Ground-state bootstrap of a Kerr oscillator with one- and two-photon driving

A bosonic mode a has, with no cut-off on the number of quanta,
  H = 0.25a†³a³ − a†²a² + a†a + 0.5(a† + a) − 2(a†² + a²) + 0.5(a†²a + a†a²).
Bound its lowest eigenvalue E₀ on both sides.

Bounds, including derived ones, are rounded outwards (lower ones down, upper ones up). Widths and growth factors come from the printed numbers, and keep two significant digits.

Means are taken in a ground state, averaged over complex conjugation, so they are real. The equation of motion is
  [a, H] = 0.75a†²a³ − 2a†a² + a†a + 0.5a² − 4a† + a + 0.5
For y(m, n) = ⟨a†ᵐaⁿ⟩, stationarity is the recursion
  0.75(m − n) y(m + 2, n + 2) + 0.25(m − n)(3m + 3n − 11) y(m + 1, n + 1) + 0.5(m − 2n) y(m + 1, n) + 0.5(2m − n) y(m, n + 1) + 4n y(m + 1, n − 1) + 0.25(m − n)(m² + mn + n² − 7m − 7n + 10) y(m, n) − 4m y(m − 1, n + 1) − 0.5n² y(m, n − 1) + 0.5m² y(m − 1, n) + 2n(n − 1) y(m, n − 2) − 2m(m − 1) y(m − 2, n) = 0
Some of its first cases, as ⟨[O, H]⟩ = 0, are
  O = a: 0.75⟨a†²a³⟩ − 2⟨a†a²⟩ + 0.5⟨a²⟩ + ⟨a†a⟩ − 3⟨a⟩ + 0.5 = 0
  O = a²: 1.5⟨a†²a⁴⟩ − 2.5⟨a†a³⟩ + ⟨a³⟩ + 2⟨a†a²⟩ − 8⟨a†a⟩ + 2⟨a⟩ − 4 = 0
  O = a†a²: 0.75⟨a†³a⁴⟩ − 0.5⟨a†²a³⟩ + 1.5⟨a†²a²⟩ + 4⟨a³⟩ − 9⟨a†a²⟩ − 0.5⟨a²⟩ + 2⟨a†a⟩ − 4⟨a⟩ = 0
  O = a³: 2.25⟨a†²a⁵⟩ − 1.5⟨a†a⁴⟩ + 1.5⟨a⁴⟩ + 3⟨a†a³⟩ − 1.5⟨a³⟩ − 12⟨a†a²⟩ + 4.5⟨a²⟩ − 12⟨a⟩ = 0
No operator lowers the ground energy, so ⟨O†[H, O]⟩ ≥ 0:
  O = a: −0.75⟨a†³a³⟩ + 2⟨a†²a²⟩ − 1.5⟨a†a²⟩ + 4⟨a²⟩ − ⟨a†a⟩ − 0.5⟨a⟩ ≥ 0
  O = a†: 0.75⟨a†³a³⟩ + 0.25⟨a†²a²⟩ + 1.5⟨a†a²⟩ − 4⟨a²⟩ − 3⟨a†a⟩ + 2.5⟨a⟩ + 1 ≥ 0
  O = a†a: −0.5⟨a†a²⟩ + 8⟨a²⟩ − 0.5⟨a⟩ ≥ 0
  O = a²: −1.5⟨a†⁴a⁴⟩ + 2.5⟨a†³a³⟩ − 3⟨a†²a³⟩ + 8⟨a†a³⟩ − 2⟨a†a²⟩ + 4⟨a²⟩ ≥ 0
  O = a†²: 1.5⟨a†⁴a⁴⟩ + 9.5⟨a†³a³⟩ + 3⟨a†²a³⟩ − 8⟨a†a³⟩ + 3⟨a†²a²⟩ + 16⟨a†a²⟩ − 20⟨a²⟩ − 15⟨a†a⟩ + 14⟨a⟩ ≥ 0

For a short certificate, H equals −25.85 + v†Gv, where the positive pivots of G's Gaussian elimination show that it is a sum of squares:
  v = (a†²a, a†a, a†², a, a†, 1), G = [0.25, −0.1975, 0.1975, 0.0896, −1.453, −0.1367; −0.1975, 0.7405, −0.0896, −0.7063, 1.991, −2.817; 0.1975, −0.0896, 0.1655, 0, −1.043, −0.4256; 0.0896, −0.7063, 0, 0.8215, −1.3952, 3.437; −1.453, 1.991, −1.043, −1.3952, 9.722, −3.237; −0.1367, −2.817, −0.4256, 3.437, −3.237, 15.797], pivots ≈ 0.25, 0.58, 0.0019, 0.097, 0.0054, 0.058
So E₀ ≥ −25.85.

By themselves, squares O†O with O above degree 3 add nothing, since their leading terms can't cancel. They count in the rows that impose both ⟨O†O⟩ ≥ 0 and ⟨O†[H, O]⟩ ≥ 0. The table has the least and greatest ⟨H⟩ that the constraints allow, for all O up to a degree, from exactly checked semidefinite duals. The width between them is relative to 3.12, the best upper bound's gain over the best coherent state, whose energy is about −22.642.

constraints | free moments | lower | upper | width | seconds
squares only | 15 | −25.765594 | none | — | 0.02
both, degree 3 | 17 | −25.7655893 | −4.49 | 6.8 | 0.04
both, degree 4 | 22 | −25.76558127 | −4.84 | 6.7 | 0.07
both, degree 5 | 27 | −25.76558124 | −22.73 | 0.97 | 0.1
both, degree 6 | 32 | −25.76558124 | −25.765515 | 2.1×10⁻⁵ | 0.4
both, degree 7 | 37 | −25.76558124 | −25.76558123 | 3.2×10⁻⁹ | 0.9

A trial state with 70 oscillator states gives E₀ ≤ −25.76558123. With constraints left out at degree 6, and a looser tolerance that alone can cost up to 4×10⁻⁸, each bound's distance from the opposite end of the best interval, [−25.76558124, −25.76558123], grows by the factor in brackets:

restriction | lower | upper
O above degree 3 only annihilates | −25.7655831 (×190) | −4.80 (×3.2×10⁵)
O above degree 3 has at most one creation operator | −25.76558131 (×8.0) | −5.68 (×3.0×10⁵)
⟨O†[H, O]⟩ ≥ 0 only to degree 5, stationarity kept | −25.76558126 (×3.0) | −25.755 (×160)
⟨O†O⟩ only to degree 5 | −25.76558126 (×3.0) | −25.7594 (×93)

With ⟨H⟩ at most the trial state's energy, the constraints bound other means, beside uncertified values.

mean of | certified at degree 6 | an optimum with squares only
a†a | [5.27495, 5.27496] | 5.27
a†²a² | [24.80861, 24.80862] | 24.81
a† + a | [−4.50859, −4.50858] | −4.51
a†² + a² | [9.26672, 9.26674] | 9.27

The best coherent state, rounded to a = −2.1, gives E₀ ≤ −22.597. The ratio ⟨a†²a²⟩/⟨a†a⟩² is in [0.8915, 0.8916], so the number distribution is narrower than Poisson's. The variance of a + a† is in [0.4892, 0.4894], below the vacuum's 1.